Building a superpotential for a sum of two powers, one function at a time

In the continuum in three dimensions, H = −∇² + V(r) (ħ = 1, mass ½), with V(r) = r^(1/3) − 4/r. Bound the lowest level E with ℓ = 0 and with ℓ = 1 by factorizing H. Errors are relative to the kinetic energy.

Bounds are rounded outwards (lower ones down, upper ones up). Errors come from the printed numbers, unless stated otherwise; those marked "under" are worst cases, rounded up.

For ℓ = 0 and any φ(r), let A = d/dr − 1/r + φ. On reduced radial functions H = A†A + L, where L = V + φ′ + 2φ/r − φ², so E ≥ inf L (Barta), as A†A ≥ 0. If the solution of Au = 0 has a finite norm and energy, it gives the upper bound ⟨L⟩. Maximizing inf L is a convex problem. Of 28 candidate terms, each step adds the one that does best and can be rounded and proved in interval arithmetic, with near ties going to the shorter formula. A few of the others, picked by rank, are compared with it, using unrounded and uncertified optima. The tables give each step's bounds, L at a few radii, and the time to round and prove the lower bound. Errors are measured from the middle of the node count's interval.

1. Alone, a constant leaves an error of 1.9%. Using 1/(2 + r) instead would make it 12 times as large, and using e^(−0.5r) instead would make it 14 times as large. With φ = 2.06, L = 0.12/r − 4.2436 + r^(1/3) ≥ −3.211, tightest at r ≈ 0.46. Here u = r exp(−2.06r).
2. Adding 1/(2 + r) removes 97% of the error. That gain would be 97% as large with e^(−r), 91% with r e^(−0.25r²) and under 1% with 1/r. With φ = 2.252 − 0.487/(2 + r), L = 0.504/r − 5.071504 + r^(1/3) − 0.974/(r(2 + r)) + 2.193448/(2 + r) + 0.249831/(2 + r)² ≥ −3.1333, tightest at r ≈ 1.0. Here u = r (2 + r)^(0.487) exp(−2.252r).
3. Adding r/(4 + r²) removes 62% of the error. That gain would be 77% as large with r e^(−0.25r²), 31% with e^(−5r) and under 1% with 1/r. With φ = 2.322 − 0.6302/(2 + r) − 0.1084r/(4 + r²), L = 0.644/r − 5.391684 + r^(1/3) − 1.2604/(r(2 + r)) + 2.9266488/(2 + r) − 0.3252/(4 + r²) + 0.5034096r/(4 + r²) + 0.23304796/(2 + r)² − 0.13662736r/((2 + r)(4 + r²)) + 0.20504944r²/(4 + r²)² ≥ −3.13172, tightest at r ≈ 0.26, 0.86 and 2.1.
4. Adding r/√(0.04 + r²) removes 43% of the error. That gain would be 68% as large with r e^(−0.25r²). With φ = 2.322 − 0.636/(2 + r) − 0.115r/(4 + r²) + 0.003r/√(0.04 + r²), φ′ = 0.636/(2 + r)² + 0.115(2 + r)(r − 2)/(4 + r²)² + 0.015/(1 + 25r²)^(3/2) and L ≥ −3.13129, tightest at r ≈ 0.18 and 0.76.
5. Adding r e^(−5r) removes 81% of the error. That gain would be 97% as large with e^(−r). With φ = 2.311 − 0.617/(2 + r) − 0.092r/(4 + r²) + 0.003026r/√(0.04 + r²) + 0.0138r e^(−5r), φ′ = 0.617/(2 + r)² + 0.092(2 + r)(r − 2)/(4 + r²)² + 0.01513/(1 + 25r²)^(3/2) + 0.0138(1 − 5r)e^(−5r) and L ≥ −3.13084, tightest at r ≈ 0.40 and 0.86.

A validated node count gives −3.13073142 < E < −3.13073141, with a kinetic energy near 4.28.
step | lower | error | upper | error | L(0.08) | L(0.32) | L(0.64) | L(1.1) | L(2) | time
1 | −3.211 | 1.9% | −3.12991 | 0.019% | −2.313 | −3.185 | −3.194 | −3.102 | −2.924 | 10 ms
2 | −3.1333 | 0.060% | −3.1307286 | 0.000066% | −3.0817 | −3.1326 | −3.1320 | −3.1331 | −3.1174 | 50 ms
3 | −3.13172 | 0.023% | −3.13073102 | 9.2×10⁻⁶% | −3.0968 | −3.13150 | −3.13149 | −3.13153 | −3.13161 | 0.1 s
4 | −3.13129 | 0.013% | −3.130731374 | 9.6×10⁻⁷% | −3.12292 | −3.13073 | −3.13119 | −3.13078 | −3.13085 | 0.2 s
5 | −3.13084 | 0.0025% | −3.130731391 | under 7×10⁻⁷% | −3.12970 | −3.13081 | −3.13082 | −3.13082 | −3.13050 | 0.3 s

Refitting without one term multiplies the final unrounded error by 350 (a constant), 46 (1/(2 + r)), 8.9 (r/(4 + r²)), 8.4 (r/√(0.04 + r²)) and 5.5 (r e^(−5r)). At step 4 the dual optimum (uncertified), the lowest-energy distribution that these terms can't rule out, puts probabilities 0.162, 0.815 and 0.023 at r ≈ 0.164, 0.762 and 2.38. Its ⟨r⟩ ≈ 0.702 and ⟨V⟩ ≈ −7.40 compare with the true 0.720 and −7.41.

For ℓ = 1, L = V + φ′ + 4φ/r − φ².

1. Alone, a constant leaves an error of 4.5%. Using 1/(5 + r) instead would make it 3.9 times as large, and using e^(−0.2r) instead would make it 4.8 times as large. With φ = 1.17, L = 0.68/r − 1.3689 + r^(1/3) ≥ 0.224, tightest at r ≈ 1.7. Here u = r² exp(−1.17r).
2. Adding 1/(5 + r) removes 98% of the error. That gain would be 97% as large with e^(−0.2r). With φ = 1.566 − 2.733/(5 + r), L = 2.264/r − 2.452356 + r^(1/3) − 10.932/(r(5 + r)) + 8.559756/(5 + r) − 4.736289/(5 + r)² ≥ 0.2845, tightest at r ≈ 2.5. Here u = r² (5 + r)^(2.733) exp(−1.566r).
3. Adding r/(25 + r²) removes 75% of the error. That gain would be 90% as large with r e^(−0.04r²). With φ = 1.68 − 3.3124/(5 + r) − 0.446r/(25 + r²), L = 2.72/r − 2.8224 + r^(1/3) − 13.2496/(r(5 + r)) + 11.129664/(5 + r) − 2.23/(25 + r²) + 1.49856r/(25 + r²) − 7.65959376/(5 + r)² − 2.9546608r/((5 + r)(25 + r²)) + 0.693084r²/(25 + r²)² ≥ 0.28538, tightest at r ≈ 1.2, 2.3 and 4.2.

A validated node count gives 0.28567361 < E < 0.28567362, with a kinetic energy near 1.38.
step | lower | error | upper | error | L(0.5) | L(1.2) | L(2) | L(3) | L(5) | time
1 | 0.224 | 4.5% | 0.2884 | 0.20% | 0.785 | 0.260 | 0.231 | 0.300 | 0.477 | 10 ms
2 | 0.2845 | 0.085% | 0.2856791 | 0.00040% | 0.2938 | 0.2850 | 0.2849 | 0.2850 | 0.3004 | 60 ms
3 | 0.28538 | 0.021% | 0.28567404 | 0.000031% | 0.29462 | 0.28538 | 0.28539 | 0.28542 | 0.28559 | 0.1 s

At step 3 the dual optimum (uncertified), the lowest-energy distribution that these terms can't rule out, puts probabilities 0.4332, 0.4292 and 0.1376 at r ≈ 1.137, 2.495 and 3.949. Its ⟨r⟩ ≈ 2.11 and ⟨V⟩ ≈ −1.10 compare with the true 2.09 and −1.10.

These factorizations alone put the excitation energy between 3.41611 and 3.41652.